Ising model on the bcc lattice, with J₁, J₂, J₄ and J₆

The infinite bcc lattice consists of the integer points (x, y, z) with all three coordinates even or all odd, with metric R² = x² + y² + z². Each site has a spin σ = ±1, and H = Σ J σᵢσⱼ, counting each pair once, with couplings labelled by symmetry class.

class | R² | example | pairs per site
1 | 3 | (0,0,0) to (1,1,1) | 4
2 | 4 | (0,0,0) to (2,0,0) | 3
4 | 11 | (0,0,0) to (3,1,1) | 12
6 | 16 | (0,0,0) to (4,0,0) | 3

Bound the ground-state energy per site, E₀, for (J₁, J₂, J₄, J₆) = (−6, −3, 2, 1), (4, 2, −1, −1), (−4, 3, −1, −4), (4, 4, 1, 3), (4, 1, −1, −1) and (2, 1, −1, 1).

With spatial averages C = ⟨σᵢσⱼ⟩, the energy per site is E = 4J₁C₁ + 3J₂C₂ + 12J₄C₄ + 3J₆C₆. An inequality that holds in every state of a small cluster can be averaged over all the cluster's symmetry images. That makes it a linear constraint on these moments in any configuration, periodic or not. Below, a, b, c, … are the values on a cluster's sites, in order, and brackets give the classes of their pairs. Each step adds a constraint that the last optimum violates, and minimizes E again. The steps were picked from a wider search, with the final certificate known.

For (−6, −3, 2, 1), E = −24C₁ − 9C₂ + 24C₄ + 3C₆. Term by term, E ≥ −60 at the moments (C₁, C₂, C₄, C₆) = (1, 1, −1, −1).
On the triangle a (−2,0,0), b (0,0,0), c (1,1,1) [bc in class 1; ab in 2; ac in 4], ⟨(a−b+c)²⟩ = 3 − 2C₁ − 2C₂ + 2C₄ ≥ 1, as the sum is odd, so L₁ = 1 − C₁ − C₂ + C₄ ≥ 0. It was −2 at the last optimum; now linear programming gives E ≥ −42 at (1, −1, −1, −1).
On the triangle a (0,0,0), b (2,0,0), c (1,1,1) [ac, bc in 1; ab in 2], (a+b−c)² ≥ 1 gives L₂ = 1 − 2C₁ + C₂ ≥ 0. It was −2; now E ≥ −32 at (1/3, −1/3, −1, −1).
On (0,0,0), (0,2,0), (3,1,1) [ab in 2; ac, bc in 4], (a+b+c)² ≥ 1 gives L₃ = 1 + C₂ + 2C₄ ≥ 0. It was −4/3; now E ≥ −27 at (1/2, 0, −1/2, −1).
On a (0,0,0), b (2,0,0), c (−1,1,1), d (1,1,1), e (1,3,1), f (0,0,2) [ac, ad, bd, cf, df in 1; ab, af, cd, de in 2; bf, ce in a further class 3, with R² = 8; ae, bc, be, ef in 4], ⟨(a+b−c−d+2e+2f)²⟩ = 12 − 14C₁ + 4C₂ + 14C₄, so L₄ = 6 − 7C₁ + 2C₂ + 7C₄ ≥ 0. It was −1; now E ≥ −76/3 at (5/9, 1/9, −1/3, −1).
On (−2,0,0), (0,0,0), (2,0,0) [ab, bc in 2; ac in 6], (a−b+c)² ≥ 1 gives L₅ = 1 − 2C₂ + C₆ ≥ 0. It was −2/9; now E ≥ −74/3 at (5/9, 1/9, −1/3, −7/9).
On a (0,0,0), b (2,0,0), c (0,2,0), d (2,2,0), e (−1,1,1), f (1,1,1), g (1,1,3), add these lines, whose means follow the arrows:
  −(ae + af + bf + ce + cf + df) → −6C₁
  ac + bd − 2fg → 0, in class 2
  ag + be + bg + cg + de + dg → 6C₄
Over 2⁷ states the least sum is −4, so L₆ = 2 − 3C₁ + 3C₄ ≥ 0. It was −2/3; now E ≥ −20 at (2/3, 1/3, 0, −1/3).
The certificate is E + 20 = 3L₁ + 3L₅ + 7L₆, in which no term is negative. From above, a search of periodic cells suggests σ = −1 only where x − z ≡ 0, 2 mod 8 (4-site cell). Per cell 4 of 16, 4 of 12, 28 of 48 and 8 of 12 pairs are antiparallel, and the moments are (1/2, 1/3, −1/6, −1/3), so E₀ = −20.
Relative to the ordering energy (a uniformly random configuration’s energy minus this one’s), 20, the gap went 200%, 110%, 60%, 35%, 27%, 23%, 0, and dropping one constraint reopens it to 10% (L₁), 10% (L₅) or 23% (L₆). The simpler choice of σ = −1 only where x ≡ 0 mod 2 (2-site cell, B2 order) has moments (−1, 1, −1, 1), so the certificate's nonzero term is L₆ = 2, and it lies 7·2 = 14 above the lower bound.

For (4, 2, −1, −1), E = 16C₁ + 6C₂ − 12C₄ − 3C₆. With L₁ to L₆, E ≥ −37 at (−1, −1, 1, 1).
On the sites of L₃, (a+b−c)² ≥ 1 gives L₇ = 1 + C₂ − 2C₄ ≥ 0. It was −2; now E ≥ −25 at (−1, −1, 0, 1).
On (0,0,0), (4,0,0), (1,1,1) [ac in 1; bc in 4; ab in 6], (a−b+c)² ≥ 1 gives L₈ = 1 + C₁ − C₄ − C₆ ≥ 0. It was −1; now E ≥ −22 at (−1, −1, 0, 0).
On the sites of L₂, (a+b+c)² ≥ 1 gives L₉ = 1 + 2C₁ + C₂ ≥ 0. It was −2; now E ≥ −47/3 at (−2/3, 1/3, 2/3, −1/3).
On the sites of L₁, (b+c−a)² ≥ 1 gives L₁₀ = 1 + C₁ − C₂ − C₄ ≥ 0. It was −2/3; now E ≥ −14 at (−1/2, 0, 1/2, 0).
On a (−2,0,0), b (0,0,0), c (2,0,0), d (1,−1,1), e (1,1,1) [bd, be, cd, ce in 1; ab, bc, de in 2; ad, ae in 4; ac in 6], ⟨(b+c+d+e−a)²⟩ = 5 + 8C₁ + 2C₂ − 4C₄ − 2C₆ ≥ 1, so L₁₁ = 2 + 4C₁ + C₂ − 2C₄ − C₆ ≥ 0. It was −1; now E ≥ −11 at (−1/2, 0, 1/2, −1).
On a (1,1,−1), b (0,0,0), c (2,0,0), d (0,2,0), e (2,2,0), f (−1,1,1), g (1,1,1), k (1,1,3), add:
  3(ac + ae + cg + eg) + 2(ab + ad + bf + bg + df + dg) → 24C₁
  4ag + 2(bd + ce) + bc + de − 2gk → 8C₂
  −(cf + ck + ef + ek) − 2(bk + dk) → −8C₄
  −2ak → −2C₆
  be + cd − 2fk → 0, in class 3
Over 2⁸ states the least sum is −10, so L₁₂ = 5 + 12C₁ + 4C₂ − 4C₄ − C₆ ≥ 0. It was −2; now E ≥ −71/7 at (−2/7, 1/7, 4/7, −1/7).
On a (0,0,0), b (−1,1,1), c (3,1,1), d (1,3,1), e (0,0,2) [ab, be in 1; ae in 2; bd, cd in 3; ac, ad, ce, de in 4; bc in 6], ⟨(a+b−c−d+e)²⟩ = 5 + 4C₁ + 2C₂ − 8C₄ − 2C₆ ≥ 1, so L₁₃ = 2 + 2C₁ + C₂ − 4C₄ − C₆ ≥ 0. It was −4/7; now E ≥ −9 at (−3/8, 1/4, 3/8, 0).
The certificate is E + 9 = L₁₂ + 2L₁₃. Take σ = −1 only where x + y + z ≡ 0, 1 mod 4 (4-site cell, B32 order). Per cell 8 of 16, 12 of 12, 24 of 48 and 0 of 12 pairs are antiparallel, and the moments are (0, −1, 0, 1), so E₀ = −9.
Relative to the ordering energy, 9, the gap went 311%, 178%, 144%, 74%, 56%, 22%, 13%, 0, and dropping one constraint reopens it to 22% (L₁₂) or 13% (L₁₃). The simpler choice of σ = −1 only where x ≡ 0 mod 2 (2-site cell, B2 order) has moments (−1, 1, −1, 1), so the certificate's nonzero term is L₁₃ = 4, and it lies 2·4 = 8 above the lower bound.

For (−4, 3, −1, −4), E = −16C₁ + 9C₂ − 12C₄ − 12C₆. With L₁ to L₁₃, E ≥ −31 at (1, 1, 1, 1).
The certificate is E + 31 = 8L₂ + L₇ + 10(1 − C₄) + 12(1 − C₆). Take σ = +1 everywhere. Per cell 0 of 4, 0 of 3, 0 of 12 and 0 of 3 pairs are antiparallel, which matches the optimum, so E₀ = −31.
Relative to the ordering energy, 31, dropping one constraint reopens the gap to 13% (L₂). Dropping just L₇ costs nothing. For general couplings the multipliers are −2J₁ on L₂, 2J₁ + 3J₂ on L₇, −4J₁ − 6J₂ − 12J₄ on (1 − C₄) and −3J₆ on (1 − C₆). Varying J₄ alone, the proof holds for J₄ ≤ −1/6. Above −1/6 the structure is beaten by σ = −1 only where x + y + z ≡ 0, 1 mod 4 (4-site cell, B32 order), with moments (0, −1, 0, 1).

For (4, 4, 1, 3), E = 16C₁ + 12C₂ + 12C₄ + 9C₆. With L₁ to L₁₃, E ≥ −23 at (−1/2, 0, −1/2, −1).
On the sites of L₈, (a+b+c)² ≥ 1 gives L₁₄ = 1 + C₁ + C₄ + C₆ ≥ 0. It was −1; now E ≥ −21 at (0, −1, 0, −1).
On the sites of L₅, (a+b+c)² ≥ 1 gives L₁₅ = 1 + 2C₂ + C₆ ≥ 0. It was −2; now E ≥ −49/3 at (−1/3, −1/3, −1/3, −1/3).
On a (−2,0,0), b (0,0,0), c (2,0,0), d (−1,1,1), e (1,1,1) [ad, bd, be, ce in 1; ab, bc, de in 2; ae, cd in 4; ac in 6], ⟨(a+b+c+d+e)²⟩ = 5 + 8C₁ + 6C₂ + 4C₄ + 2C₆ ≥ 1, so L₁₆ = 2 + 4C₁ + 3C₂ + 2C₄ + C₆ ≥ 0. It was −4/3; now E ≥ −63/5 at (0, −1/5, −2/5, −3/5).
On a (1,1,−1), b (3,1,−1), c (0,0,0), d (2,0,0), e (4,0,0), f (0,2,0), g (4,2,0), k (1,1,1), l (3,1,1), add:
  2(ac + be + ck + el) + ad + af + bd + bg + dk + dl + fk + gl → 16C₁
  3(cd + de) + ab + ak + bl + kl → 10C₂
  2(ae + bc + cl + ek) + ag + bf + fl + gk → 12C₄
  5ce + 3fg → 8C₆
  al + bk − (df + dg) → 0, in class 3
Over 2⁹ states the least sum is −10, so L₁₇ = 5 + 8C₁ + 5C₂ + 6C₄ + 4C₆ ≥ 0. It was −4/5; now E ≥ −11 at (−14/37, −1/37, 12/37, −35/37).
The certificate is E + 11 = L₁₅ + 2L₁₇. Take σ = −1 only where x + y + z ≡ 0, 1, 2 mod 6 (6-site cell). Per cell 12 of 24, 12 of 18, 48 of 72 and 12 of 18 pairs are antiparallel, and the moments are (0, −1/3, −1/3, −1/3), so E₀ = −11.
Relative to the ordering energy, 11, the gap went 109%, 91%, 48%, 15%, 0, and dropping one constraint reopens it to 12% (L₁₅) or 15% (L₁₇). The simpler choice of σ = −1 only where x ≡ 0 mod 2 (2-site cell, B2 order) has moments (−1, 1, −1, 1), so the certificate's nonzero term is L₁₅ = 4, and it lies 4 above the lower bound.

For (4, 1, −1, −1), E = 16C₁ + 3C₂ − 12C₄ − 3C₆. With L₁ to L₁₇, E ≥ −39/4 at (−3/8, 1/4, 3/8, 0).
On a (0,0,0), b (2,0,0), c (0,2,0), d (−1,1,1), e (1,1,1), f (3,1,1), g (0,0,2), add:
  2(cd + ce + dg + eg) + ad + ae + bf − be → 10C₁
  2de + ac + ag − ab − 2ef → C₂
  −(af + bd) − 2(cf + fg) → −6C₄
  −2df → −2C₆
  2cg − (bc + bg) → 0, in class 3
Over 2⁷ states the least sum is −5, so L₁₈ = 5 + 10C₁ + C₂ − 6C₄ − 2C₆ ≥ 0. It was −3/4; now E ≥ −28/3 at (−1/3, 1/9, 5/9, −7/9).
On a (−1,1,−1), b (1,1,−1), c (0,0,0), d (2,0,0), e (0,2,0), f (2,2,0), g (−1,1,1), k (1,1,1), l (3,1,1), m (0,0,2), o (0,2,2), add:
  5(cg + eg + gm + go + km + ko) + 3(ck + ek) + 2(ac + ae + dl + fl) → 44C₁
  5(ce + gk + mo) + 3(cm + eo) + 2(ab + df) − 2(bk + cd + ef) − 5kl → 14C₂
  −2(ad + af + am + ao + bm + bo + dg + fg) − 5(cl + el + lm + lo) → −36C₄
  −7gl → −7C₆
  3(co + em) + 2bl − 2(ak + bg + cf + de) → 0, in class 3
Over 2¹¹ states the least sum is −21, so L₁₉ = 21 + 44C₁ + 14C₂ − 36C₄ − 7C₆ ≥ 0. It was −20/3; now E ≥ −272/33 at (−8/33, 13/33, 4/11, 13/33).
On a (1,−1,−1), b (0,0,0), c (2,0,0), d (0,2,0), e (2,2,0), f (−1,1,1), g (1,1,1), k (3,1,1), l (0,0,2), m (2,0,2), add:
  3(df + dg + eg + ek + fl + gl + gm + km) + ab + ac + bf + ck − (bg + cg) → 26C₁
  −(ad + ae + al + am + bk + cf) − 3(dk + ef + fm + kl) → −18C₄
  −6fk → −6C₆
  3(dl + em) − (be + bm + cd + cl) − 2ag → 0, in class 3
Over 2¹⁰ states the least sum is −14, so L₂₀ = 7 + 13C₁ − 9C₄ − 3C₆ ≥ 0. It was −20/33; now E ≥ −8 at (−1/2, 1/3, 1/6, −1/3).
The certificate is E + 8 = (1/5)L₁₈ + (1/5)L₁₉ + (2/5)L₂₀. Take σ = −1 only where 3x − z ≡ 0, 2 mod 8 (4-site cell). Per cell 12 of 16, 4 of 12, 20 of 48 and 8 of 12 pairs are antiparallel, which matches the optimum, so E₀ = −8.
Relative to the ordering energy, 8, the gap went 22%, 17%, 3.0%, 0, and dropping one constraint reopens it to 0.20% (L₁₈), 17% (L₁₉) or 3.0% (L₂₀). The simpler choice of σ = −1 only where x ≡ 0 mod 2 (2-site cell, B2 order) has moments (−1, 1, −1, 1), so the certificate's nonzero term is L₁₉ = 20, and it lies (1/5)·20 = 4 above the lower bound.

For (2, 1, −1, 1), E = 8C₁ + 3C₂ − 12C₄ + 3C₆. With L₁ to L₂₀, E ≥ −119/11 at (−5/22, 0, 1/2, −1).
On a cluster of 16 sites, optimized weights (not listed), checked on all 2¹⁶ states, give L₂₁ = 16 + 16C₁ + C₂ − 32C₄ + C₆ ≥ 0. It was −51/11; now E ≥ −2600/281 at (−100/281, −9/281, 82/281, −263/281).
On a (0,0,−2), b (2,0,−2), c (−1,−1,−1), d (1,−1,−1), e (−1,1,−1), f (1,1,−1), g (0,−2,0), k (2,−2,0), l (0,0,0), m (2,0,0), o (0,2,0), p (2,2,0), r (−1,−1,1), s (1,−1,1), t (−1,1,1), u (1,1,1), v (0,0,2), w (2,0,2), add:
  10(dl + dm + fl + fm + ls + lu + ms + mu) + 3(bd + bf + dk + fp + ks + pu + sw + uw) + 2(ad + af + cl + dg + el + fo + gs + lr + lt + ou + sv + uv) + ac + ae + cg + eo + gr + ot + rv + tv → 136C₁
  12lm + 6(df + ds + fu + su) + 3(bm + km + mp + mw) → 48C₂
  −(ar + at + bs + bu + co + cv + dp + dw + eg + ev + fk + fw + gt + ku + or + ps) − 2(as + au + bc + be + ck + cm + do + dv + em + ep + fg + fv + gu + kr + mr + mt + os + pt + rw + tw) → −56C₄
  bw + kp → 2C₆
Over 2¹⁸ states the least sum is −62, so L₂₂ = 31 + 68C₁ + 24C₂ − 28C₄ + C₆ ≥ 0. It was −864/281; now E ≥ −37/4 at (−5/16, 0, 5/16, −1).
The certificate is E + 37/4 = (191/216)L₁₅ + (37/108)L₂₁ + (1/27)L₂₂ + (125/72)(1 + C₆). Take σ = −1 only at (0,0,0), (2,0,0), (0,2,0), (2,2,0), (−1,1,1), (−1,3,1), (1,3,1), (0,−2,2), (0,0,2), (2,0,2), (2,2,2), (−1,1,3), (1,1,3), (−1,3,3), (1,3,3), (1,1,5), with periods (4,4,0), (4,0,4), (0,4,4) (32-site cell). Per cell 84 of 128, 48 of 96, 132 of 384 and 96 of 96 pairs are antiparallel, which matches the optimum, so E₀ = −37/4.
Relative to the ordering energy, 37/4, the gap went 17%, 0.029%, 0, and dropping one constraint reopens it to 5.2% (L₁₅), 17% (L₂₁) or 0.029% (L₂₂). As C₂ = (1/2)L₁₅ − (1/2)(1 + C₆), any configuration within ε of E₀ has −(36/125)ε ≤ C₂ ≤ (108/191)ε.

The searches whose results were kept took 4 s.